Moment hierarchy for the spin-1/2 Heisenberg model on a partly bond-decorated kisrhombille lattice, J = (0.8, 1, 0.6, 0.4)

Spins 1/2 sit on the infinite kisrhombille lattice with an extra site on each bond of one kind. Its 2D cell has twelve sites (A, B1, B2, C1 to C3, D1 to D6), and B1(1,0) is B1 shifted by (1,0) cells. Each cell's 24 bonds form four symmetry classes:
class 1, J₁ = 0.8: A–B1, A–B1(1,0), A–B1(0,1), A–B2, A–B2(1,0), A–B2(1,−1) (original bonds, making a connected net)
class 2, J₂ = 1: B1–D2, B1–D3(0,−1), B1–D6, B2–D1, B2–D4(−1,1), B2–D5 (making three-arm stars)
class 3, J₃ = 0.6: C1–D2, C1–D5, C2–D4, C2–D6, C3–D1, C3–D3 (making three-site paths)
class 4, J₄ = 0.4: A–C1, A–C1(1,0), A–C2, A–C2(0,1), A–C3, A–C3(1,−1) (original bonds, making a connected net)
H = Σ J Sᵢ·Sⱼ counts each bond once, with ħ = 1. Bound the ground-state energy per site, e.

Bounds and proved ranges are rounded outwards (lower ends down, upper ends up), and a tiny safety margin can shift even round values. Gaps and percentages come from the printed numbers.

Let c₁, c₂, c₃, c₄ be the means of ⟨S·S⟩ over each class. Then e = 0.4 c₁ + 0.5 c₂ + 0.3 c₃ + 0.2 c₄. Squares give a first bound. Their four-spin terms cancel by S×S = iS, and an unbonded pair is given its extreme S·S.
Let S be A's spin, and L₁ the sum over B1, B1(1,0), B1(0,1), B2, B2(1,0), B2(1,−1) and L₄ the sum over C1, C1(1,0), C2, C2(0,1), C3, C3(1,−1). For U = −6.3 S − 0.5 L₁ − 0.4 L₄ + iS×(L₁ + 0.8 L₄) and V = 3.2 + S·(L₁ + 0.8 L₄),
  0 ≤ U†·U + V² = 40.0075 + 23.3 S·L₁ + 18.96 S·L₄ + L₁² + 1.6 L₁·L₄ + 0.64 L₄².
On average S·L₁ = 6c₁, S·L₄ = 6c₄, L₁² ≤ 12, L₁·L₄ ≤ 9 and L₄² ≤ 12, so 139.8 c₁ + 113.76 c₄ ≥ −74.0875.
Let S be B1's spin, and L₁ the sum over A, A(−1,0), A(0,−1) and L₂ the sum over D2, D3(0,−1), D6. For U = −3.5 S − 0.4 L₁ − 0.5 L₂ + iS×(0.7 L₁ + L₂) and V = 1.7 + S·(0.7 L₁ + L₂),
  0 ≤ U†·U + V² = 12.0775 + 9.03 S·L₁ + 11.9 S·L₂ + 0.5275 L₁² + 1.45 L₁·L₂ + L₂².
On average S·L₁ = 3c₁, S·L₂ = 3c₂, L₁² ≤ 3.75, L₁·L₂ ≤ 2.25 and L₂² ≤ 3.75, so 27.09 c₁ + 35.7 c₂ ≥ −21.068125.
Let S be C1's spin, and L₃ the sum over D2, D5 and L₄ the sum over A, A(−1,0). For U = −2.4 S − 0.5 L₃ − 0.3 L₄ + iS×(L₃ + 0.5 L₄) and V = 1.2 + S·(L₃ + 0.5 L₄),
  0 ≤ U†·U + V² = 5.76 + 7.6 S·L₃ + 4.49 S·L₄ + L₃² + 1.05 L₃·L₄ + 0.2775 L₄².
On average S·L₃ = 2c₃, S·L₄ = 2c₄, L₃² ≤ 2, L₃·L₄ ≤ 1 and L₄² ≤ 2, so 15.2 c₃ + 8.98 c₄ ≥ −9.365.
Multiplying by 1473/10000000, 0.01401 and 0.01974 and adding gives e ≥ −0.49095 + R, with the remainder R = −0.00013 c₁ − 0.00016 c₂ − 0.00005 c₃ + 0.00598 c₄ (rounded away from zero). Since c₁ ≤ 1/4, c₂ ≤ 1/4, c₃ ≤ 1/4 and c₄ ≥ −3/4, R ≥ −0.00457. So e ≥ −0.4956.

Any state bounds e from above. These repeat a unit along the given cell vectors, perhaps with commuting or disjoint gates on top, so that interval arithmetic can evaluate them on the infinite lattice.
optimized unit | repeated by | e ≤
twelve unentangled spins | (1,0) (0,1) | −0.35 + 10⁻⁶
twelve spins with 24 commuting gates exp(−iθSᶻSᶻ), one a bond, in local axes | (1,0) (0,1) | −0.4404
one 12-site cluster | (1,0) (0,1) | −0.4262
one 12-site cluster joined by one 4-site, one 3-site and one 2-site gate | (1,0) (0,1) | −0.4421

The matrix ⟨P†Q⟩ over any list of operators is positive semidefinite in every state. A ground state averaged over symmetries keeps its energy, so entries can be equated under translations and 12 point operations, and many vanish or coincide by spin symmetries and time reversal. Optimizing over the remaining entries, or moments, is a semidefinite program, whose dual certificate is verified in interval arithmetic. Lists are centred on A, B1, C1 and D1, with 1 included, and reach is the sum of an operator's sites' distances from the centre, in bonds. For example, with A, B1, C1 as sites 0 to 2, the matrix's real part, summed over components, includes
P \ Q | S₀ | S₁ | S₂ | iS₀×S₁ | iS₀×S₂
S₀ | 3/4 | c₁ | c₄ | −c₁ | −c₄
S₁ | c₁ | 3/4 | ⟨S₁·S₂⟩ | c₁ | 0
S₂ | c₄ | ⟨S₁·S₂⟩ | 3/4 | 0 | c₄
iS₀×S₁ | −c₁ | c₁ | 0 | 3/8 − (1/2)c₁ | (1/2)⟨S₁·S₂⟩
iS₀×S₂ | −c₄ | 0 | c₄ | (1/2)⟨S₁·S₂⟩ | 3/8 − (1/2)c₄

rung | operators added (how many at each centre) | moments | e ≥ | relative gap to −0.4421 | uncertified c₁, c₂, c₃, c₄ | seconds
1 | Sᵢ to reach 1 (13+7+5+3) | 18 | −1.0501 | 138% | −0.75, −0.75, −0.75, −0.75 | <0.1
2 | Sᵢ to reach 4 (145+136+113+79) | 303 | −1.0501 | 138% | −0.75, −0.75, −0.75, −0.75 | 0.8
3 | Sᵢ·Sⱼ on bonds to reach 1 (12+6+4+2) | 303 | −0.6790 | 54% | −0.44, −0.50, −0.53, −0.47 | 1
4 | Sᵢ×Sⱼ on bonds to reach 1 (12+6+4+2) | 303 | −0.4807 | 8.7% | −0.27, −0.38, −0.45, −0.24 | 1
5 | rank-2 SᵢSⱼ on bonds to reach 1 (12+6+4+2) | 303 | −0.4807 | 8.7% | −0.27, −0.38, −0.45, −0.24 | 1
6 | products of spins two steps apart to reach 2 (270+126+78+21) | 1111 | −0.4638 | 4.9% | −0.26, −0.36, −0.44, −0.23 | 4
7 | Sᵢ to reach 5 (217+223+193+136); Sᵢ·Sⱼ on bonds to reach 5 (120+138+104+44); Sᵢ×Sⱼ on bonds to reach 3 (60+42+28+10); rank-2 SᵢSⱼ on bonds to reach 3 (60+42+28+10) | 3986 | −0.4633 | 4.8% | −0.26, −0.36, −0.44, −0.23 | 55
Rank 2 is the symmetric traceless part of the tensor product, and pairs two steps apart get all three products. The levels of a two-arm star require 2c₃ ≥ −1, but rungs 1, 2 and 3 have −1.50, −1.50 and −1.06. Rung 4 has −0.90.

Starting from rung 6's −0.4638, each group of operators is either dropped or extended by one shell, and the extensions' gains were used to choose rung 7:
operators | e ≥ if dropped | next reach (how many) | moments | e ≥ if extended
Sᵢ | −0.4709 | 5 (217+223+193+136) | 1284 | −0.4635
Sᵢ·Sⱼ on bonds | −0.4638 | 3 (60+42+28+10) | 1694 | −0.4638
Sᵢ×Sⱼ on bonds | −0.4696 | 3 (60+42+28+10) | 2233 | −0.4637
rank-2 SᵢSⱼ on bonds | −0.4638 | 3 (60+42+28+10) | 2746 | −0.4638
products of spins two steps apart | −0.4807 | not run | – | –
Dropping products of spins two steps apart costs most, 0.0169 or 78% of that rung's gap. Of the extensions that were run, that of Sᵢ gains most, 0.0003 or 1.4% of that rung's gap. Adding Sᵢ·Sⱼ on bonds gained 0.3711 at first, but none of that is lost by dropping them now.

Rung 7 raises the −0.4956 worked out above to −0.4633, with a separate certificate that isn't printed. So −0.4633 ≤ e ≤ −0.4421, which is 0.0921 to 0.1133 below the unentangled state's −0.35. Quantum Monte Carlo on 768 sites at temperature 1/40 gives an uncertified −0.4520 ± 0.0001, 53% of the way from the lower bound to the upper. Minimizing and maximizing a mean under rung 6 and e ≤ −0.4421 bounds it too.
symmetry-averaged mean | rung 7, uncertified | best trial state | proved range
c₁ | −0.256 | −0.236 | −0.316 to −0.148
c₂ | −0.363 | −0.357 | −0.410 to −0.277
c₃ | −0.444 | −0.416 | not run
c₄ | −0.231 | −0.222 | −0.312 to −0.099
S·S on A–D1 (2 steps) | 0.212 | not run | 0.124 to 0.242
S·S on A–D1(1,0) (2 steps) | 0.198 | not run | 0.062 to 0.244
S·S on A–C1(0,1) (3 steps) | −0.173 | not run | −0.329 to 0.050
S·S on A–B2(0,1) (3 steps) | −0.174 | not run | not run
S·S on A–D1(0,−1) (4 steps) | 0.195 | not run | not run

At other values of J₄, rung 6 and a state with commuting gates, its repeating unit and angles chosen afresh for each row, give these bounds, beside the rung's uncertified means:
J₄ | e ≥ | e ≤ | relative gap | c₁ | c₂ | c₃ | c₄ | S·S on A–D1
−0.2 | −0.4127 | −0.3824 | 7.9% | −0.27 | −0.33 | −0.48 | −0.08 | 0.16
0 | −0.4244 | −0.3982 | 6.6% | −0.27 | −0.34 | −0.48 | −0.15 | 0.19
0.2 | −0.4423 | −0.4178 | 5.9% | −0.27 | −0.35 | −0.46 | −0.20 | 0.20
0.6 | −0.4883 | −0.4651 | 5.0% | −0.25 | −0.37 | −0.42 | −0.26 | 0.22
0.8 | −0.5148 | −0.4915 | 4.7% | −0.24 | −0.38 | −0.41 | −0.27 | 0.22
1.2 | −0.5712 | −0.5475 | 4.3% | −0.22 | −0.38 | −0.39 | −0.29 | 0.22